Closed-walk bounds for the Γ-matrix Kitaev model on a four-coordinated trigonal net, K = (1, 2, 3)

Spins 3/2, each with five anticommuting Hermitian matrices Γ that square to 1, sit on an infinite four-coordinated trigonal net. Its 3D cell has twelve sites (A1 to A12), and A11(−1,−1,0) is A11 shifted by (−1,−1,0) cells. Each cell's 24 bonds form three symmetry classes:
class 1, K₁ = 1: A1–A2, A3–A5, A4–A11(−1,−1,0), A6–A8, A7–A10, A9–A12 (making dimers)
class 2, K₂ = 2: A1–A7, A2–A10(1,1,1), A3–A8(−1,0,1), A4–A9(−1,0,0), A5–A6, A11–A12(0,0,1) (making dimers)
class 3, K₃ = 3: A1–A3, A1–A11, A2–A4(1,0,0), A2–A5(1,1,0), A3–A4, A5–A11(0,−1,0), A6–A10, A6–A12(0,−1,0), A7–A8(−1,0,0), A7–A12, A8–A9, A9–A10(1,1,0) (making hexagons)
A site uses a different Γ for each of its bonds in H = Σ K ΓᵢΓⱼ. Bound the ground-state energy per site, e, without assuming a flux sector.

Bounds are rounded outwards (lower ones down, upper ones up). Gaps come from the printed bounds.

Kitaev's mapping turns H into free Majorana fermions with conserved bond signs uᵢⱼ = −uⱼᵢ = ±1. For the best signs, e = −⟨|ε|⟩/2, averaged over the eigenvalues ε of Mᵢⱼ = iKuᵢⱼ. Row sums show |ε| ≤ 9. The moments μₙ = ⟨εⁿ⟩ count closed walks, and odd loops cancel against their reverses. Let w₁, w₂, w₃, w₄, w₅, w₆, w₇ be the mean product of iu around these loops, from −1 (π flux) to 1:
w₁: A1–A3–A4–A9(−1,0,0)–A8(−1,0,0)–A7, six hexagons a cell
w₂: A1–A3–A4–A2(−1,0,0)–A5(0,1,0)–A11, two hexagons a cell
w₃: A1–A3–A5–A6–A10–A7, six hexagons a cell
w₄: A6–A8–A9–A12–A7–A10, four hexagons a cell
w₅: A1–A3–A4–A2(−1,0,0)–A5(0,1,0)–A6(0,1,0)–A12–A7, twelve octagons a cell
w₆: A3–A4–A9(−1,0,0)–A8(−1,0,0)–A7–A10–A6–A5, twelve octagons a cell
w₇: A1–A3–A5–A6–A8–A9–A12–A7, twelve octagons a cell
With ΣK² = 23 at A1,
  μ₂ = 23
  μ₄ = 879
  μ₆ = 39179 + 1944w₁ + 1458w₂ + 216w₃ + 108w₄
  μ₈ = 1888159 + 243648w₁ + 163296w₂ + 31680w₃ + 15552w₄ + 46656w₅ + 5184w₆ + 1728w₇
  μ₁₀ = 95481243 + 21432600w₁ + 13267800w₂ + 3147480w₃ + 1531440w₄ + 7115040w₅ + 894240w₆ + 315360w₇ + 1204470v
where −1 ≤ v ≤ 1 averages the 264 further loops a cell that 10 steps can trace.

Cauchy–Schwarz gives e ≥ −√μ₂/2 ≥ −2.3980. An even polynomial that touches t = |ε| from above at 3 and 7 uses more:
  53361 + 9223t² − 137t⁴ + t⁶ − 42000t = (t − 3)²(t − 7)²(121 + 20t + t²) ≥ 0.
Averaging gives 42000⟨|ε|⟩ ≤ 184246 + 1944w₁ + 1458w₂ + 216w₃ + 108w₄, which is at most 187972, at w₁ = 1, w₂ = 1, w₃ = 1 and w₄ = 1. So e ≥ −46993/21000 > −2.2378.

For a trial sector, take u = 1 along each bond as listed, but −1 on A3–A5, A7–A10, A5–A6, A2–A4(1,0,0) and A6–A12(0,−1,0), repeated in every cell. Then w₁ = 1, w₂ = 1, w₃ = 1, w₄ = 1, w₅ = 1, w₆ = 1 and w₇ = 1, and this sector has μ₄ = 879 and μ₆ = 42905. Hölder's inequality gives e ≤ −√(μ₂³/μ₄)/2 ≤ −1.8602, and polynomials under |ε| of degree 8, 12 and 32 give −2.0752, −2.1238 and −2.1741. An uncertified band sum is −2.1795.

Any even polynomial above |ε| on [0, 9] bounds e from below once every loop is given its worst flux. A linear program picks one of each degree, and Sturm's theorem checks it. The last two columns describe the uncertified optimum, and like the gap they use the loop relations.
degree | loop types | e ≥ | with loop relations | relative gap to −2.1741 | touches at t | w₁, w₂, w₃, w₄
2 | 0 | −2.3980 | −2.3980 | 10% | 4.8 | –
4 | 0 | −2.2895 | −2.2895 | 5.3% | 4.1, 9.0 | –
6 | 4 | −2.2326 | −2.2326 | 2.7% | 3.4, 7.3 | 1, 1, 1, 1
8 | 7 | −2.2285 | −2.2155 | 1.9% | 3.0, 6.5, 9.0 | 1, 1, 1, 1
10 | 33 | −2.2275 | −2.1994 | 1.2% | 2.5, 5.4, 8.1 | 1, 1, 1, 1
12 | 128 | −2.2275 | −2.1931 | 0.87% | 2.2, 5.0, 7.7, 9.0 | 1, 1, 1, 1
Loops of types 1 and 2 merge into one of type 5, whose sign is their product. That relation requires w₁ + w₂ − w₅ ≤ 1. Without the relations, the optimum at degree 8 has w₁ = 1, w₂ = 1 and w₅ = −1, which makes the left side 3.

The best lower bound is the table's entry for degree 12 with loop relations, from a separate polynomial that isn't printed. So −2.1931 ≤ e ≤ −2.1741. At degree 12 with the loop relations, w₁ ≤ −0.42 would force e ≥ −2.1733, so over 29% of those hexagons have zero flux. The 0.019 between the bounds is too wide for this energy argument to fix the sign of w₁, w₂ or w₃. Only w₁, w₂ and w₃ were tested in this way.